A spin glass with local fields on the three-leg ladder, repeating every 24 sites

The infinite three-leg ladder consists of the integer points (x, y) with y = 0, 2 (type A) or 1 (type B), with metric R² = x² + y². Spins σ = ±1 have H = −Σ J σσ′ − Σ η σ, with bonds on the pairs at R² = 1. The couplings have period (8,0). A cell's sites are a (0,0), b (1,0), c (2,0), d (3,0), e (4,0), f (5,0), g (6,0), h (7,0), i (0,1), j (1,1), k (2,1), l (3,1), m (4,1), n (5,1), o (6,1), p (7,1), q (0,2), r (1,2), s (2,2), t (3,2), u (4,2), v (5,2), w (6,2), x (7,2). Two letters name a bond, which may cross into the next cell. Unless listed, J = 1 and η = 0.

Sample 1: J = −1 on bj, px, qr, rs, st; η = −1 on l, o; η = 1 on s, t; η = 2 on a, j.
Sample 2: J = −1 on de, hp, px, tu; η = −1 on d, f, i, s, w; η = 1 on c, e, l; η = −2 on g, q; η = 2 on j, k, p.
Sample 3: J = −1 on ai, bc, no, qr, qx, vw; η = −1 on k, o, q, r; η = 1 on h, l, n, s; η = −2 on e, j; η = 2 on i.
Sample 4: J = −1 on em, fn, ip, jr, ks, lm, op, rs, st; η = −1 on i, q; η = 1 on c, l; η = −2 on h, n, t; η = 2 on b, d, e, m, o, s, x.

Bound each sample's ground-state energy per cell, E₀, over all configurations of the infinite lattice.

Per cell, E = −S + 2W, where S is the sum of the strengths |J| and |η|, and W is that sum over the broken (positive) terms. A loop with a negative product of J, or a path [a…b] with a negative product of J and its two end fields, must break one of these terms. If such loops and paths are weighted so that those through each term add to at most its strength, their total weight is at most W. Those tried here repeat no letter, paths have at most 6 terms, and loops must close in the infinite lattice.

Sample 1 has S = 48. Its shortest candidates have 3 terms ([lt], [st]), and the best weights give W ≥ 1. Breaking t in every cell (a single letter is a field) would pay for these, but gives abji no break. Allowing up to 4, 5 terms (13, 19 candidates) gives 5, 6.
The certificate puts weight 1 on [st], ijrq, opxw, [abj], [jkl], [ahgo]. So E₀ ≥ −48 + 2·6 = −36.
Setting σ = −1 only on r breaks bj, jr, px, st, l, o, so W = 6 and E₀ = −36. The shortest loops and paths proved 17% of W. A ground state can break terms with spare strength only at zero density, and here these are ai, bc, cd, ck, de, dl, ef, em, fg, fn, hp, ip, ks, lm, lt, mn, mu, no, nv, qx, rs, tu, uv, vw.

Sample 2 has S = 58. Its shortest candidates have 3 terms ([cd], [dl], [ef], [ij], [ip], [ks]), and the best weights give W ≥ 4. Breaking ef, ks, d, i in every cell would pay for these, but gives ahpi no break. Allowing up to 4, 5, 6 terms (29, 57, 153 candidates) gives 8, 17/2, 9.
The certificate puts weight 1 on [dl], [ef], [ij], [ks], lmut, [jrq], [piq], [pow], [cbahg]. So E₀ ≥ −58 + 2·9 = −40.
Setting σ = +1 only on b, c, d, j, k, l, p, r, s, t breaks ab, ij, ip, lm, op, qr, d, e, s, so W = 9 and E₀ = −40. The shortest loops and paths proved 44% of W. Strength is spare on ai, bj, cd, ck, de, em, fg, fn, go, hp, jk, kl, mn, no, nv, px, qx, rs, st, uv, vw, wx, g, k.

Sample 3 has S = 54. Its shortest candidates have 3 terms ([ij], [iq], [kl], [ks], [qr], [rs]), and the best weights give W ≥ 4. Breaking ij, iq, k, r in every cell would pay for these, but gives ahpi no break. Allowing up to 4, 5, 6, 8 terms (26, 52, 105, 131 candidates) gives 9, 9, 19/2, 10.
The certificate puts weight 1 on [ij], [rs], bckj, ipxq, [edl], [hai], [jrq]; 1/2 on [efno], [klmn], fgowvn, [emuvn], [klmno], efgowvum. So E₀ ≥ −54 + 2·10 = −34.
Setting σ = +1 only on i, q breaks bc, ij, ip, no, vw, h, l, n, q, s, so W = 10 and E₀ = −34. The shortest loops and paths proved 40% of W. Strength is spare on ab, cd, gh, hp, ks, lt, op, st, tu, wx.

Sample 4 has S = 64. Its shortest candidates have 3 terms ([em], [lm], [lt], [mn], [no], [qx]), and the best weights give W ≥ 5. Breaking em, mn, no, qx, l in every cell would pay for these, but gives ahpi no break. Allowing up to 4, 5 terms (30, 74 candidates) gives 11, 12.
The certificate puts weight 1 on [em], [qx], ijrq, [cks]; 1/2 on [lt], [lm], [mn], [no], ahpi, fgon, opxw, [bah], [bai], [dlt], [hgo], [hpi], [opx], [efgh], [nvwx], [nvwo]. So E₀ ≥ −64 + 2·12 = −40.
Setting σ = +1 only on b, c, d, e, f, g, j, k, l, o, s breaks ab, gh, ij, ip, ks, lt, no, ow, m, x, so W = 12 and E₀ = −40. The shortest loops and paths proved 42% of W. Strength is spare on bc, bj, cd, de, dl, ef, fn, jk, kl, lm, mn, mu, rs, st, tu, uv, b, d, e, s, t.

All this took 0.3 s, with the cell's loops and paths already listed.